Bazley's projection for a perturbed oscillator on the half-line

(a) A particle on the half-line x > 0, with ψ(0) = 0, has H = −d²/dx² + V with V = V₀ + P, V₀ = x²/4 and P = 12x²/(x² + 2) (ħ²/2m = 1). E₀ is its lowest energy. Bound E₀ from below using only matrix elements of 1/P.
(b) As in (a), with P = 12x²/(x² + 4).

Bounds are rounded outwards (lower ones down, upper ones up). Gaps and percentages come from the rounded numbers as printed.

(a) Writing ψ = xf(x) makes f a radial function in 3 dimensions, with ∇²f = f″ + 2f′/x and weight x².

With V₀ alone the levels are eₙ = (1/2)(4n + 3), so E₀ ≥ 3/2. As P > 0, Cauchy–Schwarz gives P ≥ Σ|φᵢ⟩(M⁻¹)ᵢⱼ⟨φⱼ| over the first few eigenfunctions, with Mᵢⱼ = (φᵢ, φⱼ/P). This leaves all other levels unmoved. Here 1/P = 1/12 + 1/(6x²). In units of ‖φ₀‖², integrals are averages over e^(−x²/2), with ⟨xⁿ⁺²⟩/⟨xⁿ⟩ = n + 3.

Start with φ₀ = e^(−x²/4):
  M₀₀ = ⟨1/(6x²) + 1/12⟩ = 1/6 + 1/12 = 1/4
The lowest level moves to 3/2 + 4 = 11/2, but e₁ = 7/2 stays put and caps the bound.

Add φ₁ = (1 − x²/3)e^(−x²/4), of energy 7/2 and squared norm 2/3:
  M₀₁ = ⟨1/(6x²) + 1/36 − x²/36⟩ = 1/6 + 1/36 − 1/12 = 1/9
  M₁₁ = ⟨1/(6x²) − 1/36 − x²/27 + x⁴/108⟩ = 1/6 − 1/36 − 1/9 + 5/36 = 1/6
On this span the operator is diag(e) + M⁻¹diag(‖φ‖²) = [[273/38, −48/19], [−72/19, 349/38]]. Its characteristic equation 76E² − 1244E + 4287 = 0 has no root below 4.93, which is under e₂ = 11/2 and so bounds E₀.

Add φ₂ = (1 − 2x²/3 + x⁴/15)e^(−x²/4), of energy 11/2 and squared norm 8/15:
  M₀₂ = ⟨1/(6x²) − 1/36 − 2x²/45 + x⁴/180⟩ = 1/6 − 1/36 − 2/15 + 1/12 = 4/45
  M₁₂ = ⟨1/(6x²) − 1/12 − 19x²/540 + 11x⁴/540 − x⁶/540⟩ = 1/6 − 1/12 − 19/180 + 11/36 − 7/36 = 4/45
  M₂₂ = ⟨1/(6x²) − 5/36 − 2x²/135 + x⁴/30 − x⁶/150 + x⁸/2700⟩ = 1/6 − 5/36 − 2/45 + 1/2 − 7/10 + 7/20 = 2/15
On this span the operator is diag(e) + M⁻¹diag(‖φ‖²) = [[2607/346, −336/173, −192/173], [−504/173, 3683/346, −480/173], [−360/173, −600/173, 4183/346]]. Its characteristic equation 1384E³ − 41892E² + 390830E − 1081875 = 0 has no root below 5.02, which is under e₃ = 15/2 and so bounds E₀.

Upper bound. Take f = (2 + x²)φ with φ = e^(−x²), where the prefactor cancels the denominator of P. Averaging over the normalized φ², ⟨xⁿ⁺²⟩/⟨xⁿ⟩ = (n + 3)/4, so ⟨x²⟩ = 3/4, ⟨x⁴⟩ = 15/16 and ⟨x⁶⟩ = 105/64. Then
  norm = ⟨x⁴ + 4x² + 4⟩ = 15/16 + 3 + 4 = 127/16
  kinetic = ⟨4x⁶ + 8x⁴ + 4x²⟩ = 105/16 + 15/2 + 3 = 273/16
  potential = ⟨x⁶/4 + 13x⁴ + 25x²⟩ = 105/256 + 195/16 + 75/4 = 8025/256
and E₀ ≤ (273/16 + 8025/256)/(127/16) = 12393/2032 < 6.10.

So 5.02 ≤ E₀ ≤ 6.10, a gap of 24% of the shift that P causes (4.48). Numerically (uncertified) E₀ ≈ 5.979. On the same scale the lower bounds 1.50, 3.50, 4.93 and 5.02 miss it by 100%, 55%, 23% and 21%, and the upper by 2.7%.

(b) With V₀ alone the levels are eₙ = (1/2)(4n + 3), so E₀ ≥ 3/2. Here 1/P = 1/12 + 1/(3x²).

Start with φ₀ = e^(−x²/4):
  M₀₀ = ⟨1/(3x²) + 1/12⟩ = 1/3 + 1/12 = 5/12
The lowest level moves to 3/2 + 12/5 = 39/10, but e₁ = 7/2 stays put and caps the bound.

Add φ₁ = (1 − x²/3)e^(−x²/4), of energy 7/2 and squared norm 2/3:
  M₀₁ = ⟨1/(3x²) − 1/36 − x²/36⟩ = 1/3 − 1/36 − 1/12 = 2/9
  M₁₁ = ⟨1/(3x²) − 5/36 − x²/54 + x⁴/108⟩ = 1/3 − 5/36 − 1/18 + 5/36 = 5/18
On this span the operator is diag(e) + M⁻¹diag(‖φ‖²) = [[489/86, −96/43], [−144/43, 661/86]]. Its characteristic equation 172E² − 2300E + 6231 = 0 has no root below 3.77, which is under e₂ = 11/2 and so bounds E₀.

Add φ₂ = (1 − 2x²/3 + x⁴/15)e^(−x²/4), of energy 11/2 and squared norm 8/15:
  M₀₂ = ⟨1/(3x²) − 5/36 − x²/30 + x⁴/180⟩ = 1/3 − 5/36 − 1/10 + 1/12 = 8/45
  M₁₂ = ⟨1/(3x²) − 1/4 + 7x²/540 + x⁴/60 − x⁶/540⟩ = 1/3 − 1/4 + 7/180 + 1/4 − 7/36 = 8/45
  M₂₂ = ⟨1/(3x²) − 13/36 + 11x²/135 + x⁴/54 − 4x⁶/675 + x⁸/2700⟩ = 1/3 − 13/36 + 11/45 + 5/18 − 28/45 + 7/20 = 2/9
On this span the operator is diag(e) + M⁻¹diag(‖φ‖²) = [[5889/998, −864/499, −384/499], [−1296/499, 9421/998, −1344/499], [−720/499, −1680/499, 10649/998]]. Its characteristic equation 3992E³ − 103836E² + 817234E − 1871997 = 0 has no root below 4.05, which is under e₃ = 15/2 and so bounds E₀.

Upper bound. Take f = (4 + x²)φ with φ = e^(−x²), where the prefactor cancels the denominator of P. Averaging over the normalized φ², ⟨xⁿ⁺²⟩/⟨xⁿ⟩ = (n + 3)/4, so ⟨x²⟩ = 3/4, ⟨x⁴⟩ = 15/16 and ⟨x⁶⟩ = 105/64. Then
  norm = ⟨x⁴ + 8x² + 16⟩ = 15/16 + 6 + 16 = 367/16
  kinetic = ⟨4x⁶ + 24x⁴ + 36x²⟩ = 105/16 + 45/2 + 27 = 897/16
  potential = ⟨x⁶/4 + 14x⁴ + 52x²⟩ = 105/256 + 105/8 + 39 = 13449/256
and E₀ ≤ (897/16 + 13449/256)/(367/16) = 27801/5872 < 4.74.

So 4.05 ≤ E₀ ≤ 4.74, a gap of 22% of the shift that P causes (3.15). Numerically (uncertified) E₀ ≈ 4.650. On the same scale the lower bounds 1.50, 3.50, 3.77 and 4.05 miss it by 100%, 37%, 28% and 19%, and the upper by 2.9%.